Handy–Bessis bounds for a superconducting island with Josephson energy −25 cos φ − 3 cos 2φ − 6 cos 3φ − 2 sin 3φ

A superconducting island has H = 4n² + V in units of its charging energy e²/2C, with V = −25 cos φ − 3 cos 2φ − 6 cos 3φ − 2 sin 3φ. The phase φ has period 2π, and n = −i d/dφ counts Cooper pairs, with no cut-off. V has a local minimum of −34.2 at φ ≈ 0.0650; a local maximum of 28.3 at φ ≈ −3.05. Bound the lowest level, E₀.

Bounds, including derived ones, are rounded outwards (lower ones down, upper ones up). Widths come from the printed numbers.

The lowest state has no node, so cₜ = ∫ψ cos tφ dφ and sₜ = ∫ψ sin tφ dφ are the moments of a positive measure. For a test function h, (H − E)h = R with
  R = −4h″ + (−25 cos φ − 3 cos 2φ − 6 cos 3φ − 2 sin 3φ − E)h.
At E = E₀, ∫Rψ dφ = 0. Taking h = cos tφ and sin tφ gives
  −3cₜ₊₃ − 1.5cₜ₊₂ − 12.5cₜ₊₁ + [4t² − E]cₜ − 12.5cₜ₋₁ − 1.5cₜ₋₂ − 3cₜ₋₃ − sₜ₊₃ + sₜ₋₃ = 0
  cₜ₊₃ − cₜ₋₃ − 3sₜ₊₃ − 1.5sₜ₊₂ − 12.5sₜ₊₁ + [4t² − E]sₜ − 12.5sₜ₋₁ − 1.5sₜ₋₂ − 3sₜ₋₃ = 0
With c₀ = 1, in terms of E, c₁, s₁, c₂, s₂ and c₃,
  s₃ = −0.5E − 12.5c₁ − 1.5c₂ − 3c₃
  s₄ = −1.25 + 0.225E + 5.875c₁ − 0.1Ec₁ + 1.65s₁ − 0.3Es₁ − 1.175c₂ − 2.95s₂ + 1.2c₃
  c₄ = −3.75 − 0.075E − 1.125c₁ − 0.3Ec₁ − 0.55s₁ + 0.1Es₁ − 4.775c₂ + 0.65s₂ − 0.9c₃
  s₅ = 0.975 + 1.785E + 42.55c₁ + 0.09Ec₁ − 3.61s₁ + 0.12Es₁ + 8.47c₂ − 0.1Ec₂ + 6.03s₂ − 0.3Es₂ + 9.595c₃
  c₅ = (420 − 223E − 7515c₁ + 48Ec₁ + 458s₁ − 36Es₁ + 1959c₂ − 120Ec₂ − 934s₂ + 40Es₂ − 2766c₃)/400

Their Toeplitz matrix must be positive. Where that fails, some h has R > 0, which the integral above forbids at E₀. At E = −26,
  h = 6 − 0.1 sin φ + 3 cos 2φ + cos 3φ
  h″ = 0.1 sin φ − 12 cos 2φ − 9 cos 3φ
  R = 148.5 − 198 cos φ − 6.15 sin φ + 95.6 cos 2φ + 0.95 sin 2φ − 11.5 cos 3φ − 11.85 sin 3φ − 17.1 cos 4φ + 0.3 sin 4φ − 10.5 cos 5φ − 3 sin 5φ − 3 cos 6φ − sin 6φ
R is positive, with minimum 0.94 at φ ≈ 0.102. As h > 0 too, the local energy E + R/h exceeds E, and E₀ > −26 (Barta).
At E = −17,
  h = 1.1 − 5 cos φ + 0.2 sin φ − 0.4 sin 2φ − cos 3φ
  h″ = 5 cos φ − 0.2 sin φ + 1.6 sin 2φ + 9 cos 3φ
  R = 84.2 − 123.1 cos φ + 8.3 sin φ + 86.5 cos 2φ − 10.1 sin 2φ − 52.1 cos 3φ + 2.5 sin 3φ + 27.7 cos 4φ + 5 sin 4φ + 1.1 cos 5φ + 1.2 sin 5φ + 3 cos 6φ + sin 6φ
R is positive, with minimum 0.15 at φ ≈ −0.542. Here h changes sign at φ ≈ −1.11 and 1.18. Kept only where h < 0, so that hR < 0, the test function is a trial state of energy below E, so E₀ < −17.
The table has the best bounds found as more moments are used, each with an exactly checked h. Diagonalization guides the search for E. The interval's width is relative to the first excitation energy, E₁ − E₀ ≈ 19.7.

moments up to | matrix size | E₀ | width | seconds
harmonic 4 | 5 | [−32.3, 2.9] | 1.8 | 0.02
harmonic 6 | 7 | [−24.8, −18.3] | 0.33 | 0.04
harmonic 8 | 9 | [−22.59, −21.82] | 0.039 | 0.06
harmonic 10 | 11 | [−22.238, −22.175] | 0.0032 | 0.07
harmonic 12 | 13 | [−22.2080, −22.2044] | 1.8×10⁻⁴ | 0.09
harmonic 14 | 15 | [−22.20625, −22.20608] | 8.6×10⁻⁶ | 0.1
harmonic 16 | 17 | [−22.2061681, −22.2061628] | 2.7×10⁻⁷ | 0.2
harmonic 20 | 21 | [−22.2061655, −22.2061654] | 5.1×10⁻⁹ | 0.3

Let E* be the lowest level for V = −25 cos φ − 1.5 cos 2φ − 6 cos 3φ − 2 sin 3φ. With test functions h,
  R = −4h″ + (−25 cos φ − 1.5 cos 2φ − 6 cos 3φ − 2 sin 3φ − E)h
  −3cₜ₊₃ − 0.75cₜ₊₂ − 12.5cₜ₊₁ + [4t² − E]cₜ − 12.5cₜ₋₁ − 0.75cₜ₋₂ − 3cₜ₋₃ − sₜ₊₃ + sₜ₋₃ = 0
  cₜ₊₃ − cₜ₋₃ − 3sₜ₊₃ − 0.75sₜ₊₂ − 12.5sₜ₊₁ + [4t² − E]sₜ − 12.5sₜ₋₁ − 0.75sₜ₋₂ − 3sₜ₋₃ = 0
  s₃ = −0.5E − 12.5c₁ − 0.75c₂ − 3c₃
  s₄ = (−200 + 18E + 502c₁ − 16Ec₁ + 228s₁ − 48Es₁ − 269c₂ − 472s₂ + 96c₃)/160
  c₄ = (−600 − 6E + 6c₁ − 48Ec₁ − 76s₁ + 16Es₁ − 737c₂ + 104s₂ − 72c₃)/160
At E = −25,
  h = 6.5 + 3 cos 2φ + cos 3φ
  h″ = −12 cos 2φ − 9 cos 3φ
  R = 157.25 − 209.75 cos φ − 3 sin φ + 100.75 cos 2φ − 15.5 cos 3φ − 13 sin 3φ − 14.75 cos 4φ − 9.75 cos 5φ − 3 sin 5φ − 3 cos 6φ − sin 6φ
R is positive, with minimum 1.7 at φ ≈ 0.113. Also h > 0, so E* > −25.
At E = −16,
  h = 1 − 5 cos φ − 0.4 sin 2φ − cos 3φ
  h″ = 5 cos φ + 1.6 sin 2φ + 9 cos 3φ
  R = 81.5 − 120.1 cos φ + 3.8 sin φ + 88.5 cos 2φ − 7.8 sin 2φ − 54.25 cos 3φ + 3 sin 3φ + 27.5 cos 4φ + 5.3 sin 4φ + 0.35 cos 5φ + 1.2 sin 5φ + 3 cos 6φ + sin 6φ
R is positive, with minimum 1.4 at φ ≈ −0.525. Here h changes sign at φ ≈ −1.09 and 1.25, so E* < −16.
Moments up to harmonic 20 put E* in [−21.2029368, −21.2029367], and E* − E₀ in [1.0032286, 1.0032288].